Bounds from closed walks for the attractive Hubbard model on a two-dimensional net with four-rings and four sites per cell at n = 1

Spin-½ electrons move on an infinite two-dimensional lattice with sites A, B, C and D in each cell. Each cell's bonds, with the far end's cell offset in brackets, are of five types:
  α: A–C, B–D, with t = 1
  β: A–D, with t = 1
  γ: B–C, with t = 1
  δ: C–B(0,1), with t = 1
  ζ: B–C(1,0), C–B(1,1), with t = 2
Coordination numbers are 2 for A and D, and 5 for B and C.

  H = −Σ_bonds t T_ij + Σ_sites U d_i,

with T_ij = Σ_σ (c†_iσ c_jσ + h.c.), n_i = n_i↑ + n_i↓ and d_i = n_i↑ n_i↓. Here U = −3. There is n = 1 electron per site, and e is the ground-state energy per site. What do closed walks prove about e and ⟨d⟩?

Bounds are rounded outwards (lower ones down, upper ones up). Gaps come from the printed bounds, as does the percentage after “at least”, which is rounded down.

The Langer–Mattis bound. The lattice is bipartite, with A and B on one side and C and D on the other, so averaging over particle–hole conjugation makes every ⟨n_iσ⟩ = ½. Then b_iσ = (2n_i,−σ − 1)c_iσ has {b, b†} = 1 and ⟨{c, b†}⟩ = 0, so c and b obey Pauli's principle as two orbitals would. Since d = (c†b + b†c)/4 + n_σ/2, H is quadratic in them apart from U/4 per site, and a level ε of the hopping matrix gives the block [[ε, −0.375], [−0.375, 0]] for each spin. Filling the negative levels gives
  e ≥ −0.75 − avg √(ε² + 0.5625),
where avg is the mean over that matrix's spectrum. The Fermi sea in a staggered potential ±Δ, averaged over its sign, has ⟨d_i⟩ = ¼ + m_i², m_i being its staggered shift of ⟨n_i↑⟩. With |U|m² ≥ 2Δm − Δ²/|U|,
  e ≤ −0.75 + Δ²/3 − avg √(ε² + Δ²).

At wave vector k the levels solve ε⁴ − (13 + 8 cos k₁ + 2 cos k₂ + 8 cos(k₁ + k₂) + 8 cos(2k₁ + k₂))ε² + 9 + 4 cos k₁ + 4 cos(k₁ + k₂) + 8 cos(2k₁ + k₂) = 0. Let w count the walks of j steps to each site, weighted by the product of their t. Then Σw², averaged over the start, is M_2j = avg ε^2j.
  From A (and likewise D), by j:
    1: 1 on C, D. Σw² = 2.
    2: 2 on B(−1,0), A, B, B(1,1); 1 on B(0,1). Σw² = 17.
    3: 13 on C; 6 on C(−1,−1), C(1,0); 4 on C(−2,−1), C(−1,0), D, C(1,1), C(2,1); 2 on D(−1,0), C(0,−1), D(1,1); 1 on C(0,1), D(0,1). Σw² = 335.
    4: 46 on B(−1,0), B(1,1); 43 on B; 31 on B(0,1); 17 on A; 16 on B(−2,−1), B(2,1); 12 on B(−2,0), B(2,2); 10 on B(−1,−1), B(1,0); 8 on B(−3,−1), B(3,2); 6 on 6 sites; 4 on A(−2,−1), A(2,1); 2 on 3 sites; 1 on B(0,2). Σw² = 8720.
  From B (and likewise C), by j:
    1: 2 on C(−1,−1), C(1,0); 1 on C(0,−1), C, D. Σw² = 11.
    2: 11 on B; 4 on B(−2,−1), B(−1,−1), B(−1,0), B(1,0), B(1,1), B(2,1); 2 on A(−1,−1), A, A(1,0); 1 on A(0,−1), B(0,−1), B(0,1). Σw² = 232.
    3: 40 on C(−1,−1), C(1,0); 30 on C; 29 on C(0,−1); 13 on D; 12 on 4 sites; 8 on C(−3,−2), C(3,1); 6 on 6 sites; 4 on 4 sites; 2 on D(0,−1); 1 on 3 sites. Σw² = 6101.
    4: 232 on B; 134 on 4 sites; 124 on B(−2,−1), B(2,1); 56 on B(0,−1), B(0,1); 46 on A(−1,−1), A(1,0); 43 on A; 32 on 4 sites; 31 on A(0,−1); 24 on 4 sites; 16 on 4 sites; 12 on A(−2,−2), A(2,0); 10 on A(−1,0), A(1,1); 8 on 6 sites; 6 on A(−1,−2), A(1,−1); 2 on A(0,1); 1 on 3 sites. Σw² = 178089.
Carried on to j = 6, this gives M_2 = (2 × 2 + 2 × 11)/4 = 6.5, M_4 = (2 × 17 + 2 × 232)/4 = 124.5, M_6 = (2 × 335 + 2 × 6101)/4 = 3218, M_8 = (2 × 8720 + 2 × 178089)/4 = 93404.5, M_10 = 2884456.5 and M_12 = 92618706.

In x = ε², the square root has negative even derivatives and positive odd ones. So Gauss's quadrature overestimates its mean, and Radau's, with an extra node at x = 0, underestimates it.
  One Gauss node, at M_2: e ≥ −0.75 − √(6.5 + 0.5625) ≥ −3.4076.
  One Radau node, at M_4/M_2 = 249/13 with weight M_2²/M_4 = 169/498, and Δ = 1.1: −0.75 + 121/300 − (329/498) × 1.1 − (169/498)√(249/13 + 1.21) gives e ≤ −2.6047.
More nodes are zeros of the orthogonal polynomials P_(j+1) = εP_j − a_j P_(j−1), with a_j = 6.5, 329/26, 922/91, ≈8.8346, ≈10.909, ≈8.4852. Numbers marked ≈ are rounded from exact fractions, which the later steps use. An equation with ≈ has rounded coefficients, and the nodes solve the exact one. Each sum is of weight × square root, and its bound is certified from unrounded values.
  Gauss, to M_6: 7x² − 205x + 461 = 0 at 2.45450 and 26.83122; 0.83404 × 1.73695 + 0.16596 × 5.23390 ≈ 2.31730, so e ≥ −3.0673.
  Radau, to M_8, Δ = 0.94: x² − 38.12x + 235.07 ≈ 0 at 7.73692 and 30.38341; 0.47556 × 0.94000 + 0.41659 × 2.93607 + 0.10785 × 5.59169 ≈ 2.27323, so e ≤ −2.7286.
  Gauss, to M_10: x³ − 49.029x² + 554.55x − 718.43 ≈ 0 at 1.48445, 14.76378 and 32.78102; 0.72048 × 1.43072 + 0.20716 × 3.91488 + 0.07236 × 5.77438 ≈ 2.25965, so e ≥ −3.0097.
  Radau, to M_12, Δ = 0.83: x³ − 57.514x² + 878.01x − 2713.1 ≈ 0 at 4.12446, 19.29102 and 34.09901; 0.34963 × 0.83000 + 0.45155 × 2.19394 + 0.14464 × 4.46989 + 0.05418 × 5.89813 ≈ 2.24695, so e ≤ −2.7673.
Walks of 16 steps give −2.9931 ≤ e ≤ −2.7830, and of 24 steps give −2.9853 ≤ e ≤ −2.7942, and of 32 steps give −2.9840 ≤ e ≤ −2.7970, in <0.1 s. By Radau's rule the lower formula is at most −2.9829.

Anderson's bound instead spreads one cell of H − μN over equivalent terms of an operator h on the sites A00 B00 C00 D00 C10 B11, numbered from 1, and takes its lowest level over all particle numbers. Sites are named by position, so B10 is site B of cell (1,0). The best weights, at μ = −1.5, round to
  h = −2(T_13 + T_24)/2 − T_14 − T_23 − T_56 − 4(T_25 + T_36)/2 − 6(d_1 + d_4)/2 − 3.93(d_2 + d_3)/2 − 2.07(d_5 + d_6)/2 + 3(n_1 + n_4)/2 + 1.97(n_2 + n_3)/2 + 1.03(n_5 + n_6)/2.
With 0, 1, 2, … electrons the lowest levels are about 0.00, −2.42, −5.25, −6.02, −7.24, −7.27, −8.405, −7.27, −7.24, −6.02, −5.25, −2.42, 0.00. The proved minimum gives e ≥ [−8.4053 − 1.5 × 4]/4 ≥ −3.6014.
Below, U varies, and the best bounds' gap is relative to U/2 minus the upper bound.
U | Langer–Mattis | cluster | upper bound | gap
−0.75 | −2.2398 | −2.9309 | −2.2033 | 2.0%
−1.5 | −2.4673 | −3.1403 | −2.3936 | 4.5%
−3 | −2.9840 | −3.6014 | −2.7970 | 14%
−6 | −4.1679 | −4.6707 | −3.8660 | 35%
−12 | −6.8100 | −7.1675 | −6.5022 | 61%
The cluster is better in no row. At large |U| the two formulas tend to U/2 − 13/|U| and U/2 − 6.5/|U|.

At U = −3, a Hartree–Fock state (densities that differ by up to 1.29 on equivalent sites) improves the upper bound to −2.8148, so at least 9% of the gap between the two 32-step bounds lies on the upper side. Thus −2.9840 ≤ e ≤ −2.8148. The lower bound comes from walks of 32 steps, by a separate certificate that is not shown. Since e is concave in U with slope ⟨d⟩, the chord to U = 0 gives ⟨d⟩ ≥ (−2.0385 + 2.8148)/3 ≥ 0.258, and that to U = −12 gives ⟨d⟩ ≤ (−2.8148 + 6.8100)/9 ≤ 0.444. The bound −2.0385 at U = 0 is from the same Gauss rule. Uncertified, the 32-step lower bound's slope is 0.366, and the best trial state has 0.310.